Exactly solvable pieces for the mixed-spin (1, 3/2) Heisenberg model on the doubly decorated tungsten carbide net, J = (1, 1)

Spins 1 (A sites) and 3/2 (B sites) sit on the infinite tungsten carbide net with two extra sites in a row on every bond. Its 3D cell has 14 sites (A1, A2, B1 to B12), and B7(0,−1,−1) is B7 shifted by (0,−1,−1) cells. Each cell's 18 bonds form two symmetry classes:
class 1, J₁ = 1: A1–B1, A1–B2, A1–B4, A1–B5, A1–B8, A1–B12, A2–B3, A2–B6, A2–B7(0,−1,−1), A2–B9, A2–B10, A2–B11 (making six-arm stars)
class 2, J₂ = 1: B1–B7, B2–B3, B4–B11(0,0,1), B5–B6(−1,0,0), B8–B10(−1,0,1), B9–B12(0,−1,0) (making dimers)
H = Σ J Sᵢ·Sⱼ counts each bond once, with ħ = 1. Bound the ground-state energy per site, e.

Decimal bounds are rounded outwards (lower ones down, upper ones up). Gaps and percentages come from the printed numbers.

Let cₖ be the mean of ⟨S·S⟩ over class k. The classes have 6/7 and 3/7 bonds per site, so e = (6/7)c₁ + (3/7)c₂. An operator inequality on a small piece, averaged over its symmetry copies, constrains c₁ and c₂ in any state. Minimizing e under such constraints gives a lower bound. A piece's sites are numbered as listed, and a sum of spins shares its letter with its quantum number.

Single bonds allow −5/2 ≤ c₁ ≤ 3/2 for spins 1 and 3/2 and −15/4 ≤ c₂ ≤ 9/4 for spins 3/2 and 3/2, so e ≥ −15/4, with the optimum c = (−5/2, −15/4).

Stars.
(a) On the two-arm star {B1, A1, B7}, K = S₂+S₃ and T = S₁+K give S₁·K = (1/2)T(T+1) − (1/2)K(K+1) − 15/8, with minimum −21/4 at (K, T) = (5/2, 1) (next −15/4 at (3/2, 0), then −13/4 at (5/2, 2)). Its bonds 1–2 (class 1) and 1–3 (class 2) give c₁ + c₂ ≥ −21/4, which the last optimum's −25/4 violates.
(b) On the six-arm star {A1, B1, B2, B4, B5, B8, B12}, K = S₂+…+S₇ and T = S₁+K give S₁·K = (1/2)T(T+1) − (1/2)K(K+1) − 1, with minimum −10 at (K, T) = (9, 8) (next −9 at (8, 7), then −8 at (7, 6)). Its six bonds of class 1 give 6c₁ ≥ −10, which the last optimum's −15 violates.
By (a) and (b), e = (3/7)(c₁ + c₂) + (1/14)(6c₁) ≥ −9/4 − 5/7 = −83/28, now at c = (−5/3, −43/12).

Trial states give upper bounds.
Put A2, B1, B2, B4, B5, B8 and B12 down and A1, B3, B6, B7, B9, B10 and B11 up in every cell. Then 12 of 12 and 6 of 6 bonds are antiparallel, so c = (−3/2, −9/4) and e ≤ −9/4 = −2.25.
On each antiparallel bond, with i up and j down, now apply exp(−2iθ SˣᵢSʸⱼ), and write s = sin θ, u = cos θ. These gates commute, and a partner of spin S shortens a site's mean spin by u^(2S). Summing 2S over a site's partners gives m = 18 (A1, A2) and 5 (B1, B2, B3, B4, B5, B6, B7, B8, B9, B10, B11, B12). With g = uᵐ⁻¹, a gated bond's ⟨S·S⟩ is multiplied by gᵢgⱼ + s(gᵢ + gⱼ):
  c₁ = −(3/2)u²¹ − (3/2)su⁴ − (3/2)su¹⁷
  c₂ = −(9/4)u⁸ − (9/2)su⁴
At s = 0.12, c ≈ (−1.62207, −2.64773) and e ≤ −2.5250.
Or isolate the two-arm stars {B1, A1, B7} and {B3, A2, B2} and the bonds {B4, B11(0,0,1)}, {B5, B6(−1,0,0)}, {B8, B10(−1,0,1)} and {B9, B12(0,−1,0)}, repeated in every cell. Rotation-averaged ground states make all other bonds vanish. On {B1, A1, B7}, the levels are those of (a). So e ≤ (−2 × 21/4 − 4 × 15/4)/14 = −51/28 < −1.8214.

Each row keeps the pieces above it, except in the last column. Gaps run from the exact fractions above to the −2.5250 of the gated state, relative to its magnitude.
pieces added | inequalities kept for these pieces (the strongest for each left side) | e ≥ | gap | e ≥ from these and single bonds
single bonds | 4 | −3.7500 | 49% | −3.7500
stars | 2 | −2.9643 | 17% | −2.9643

So −2.9643 ≤ e ≤ −2.5250. The gated state leaves slack 0.9802 in (a) and 0.2676 in (b). Multiplied by 3/7 and 1/14, that is 96% and 4% of the gap of 0.4393. With e ≤ −2.5250, the inequalities above force −1.667 ≤ c₁ ≤ −1.070; c₂ ≤ −2.558. Separable pairs have c₂ ≥ −9/4, so there are entangled bonds in class 2.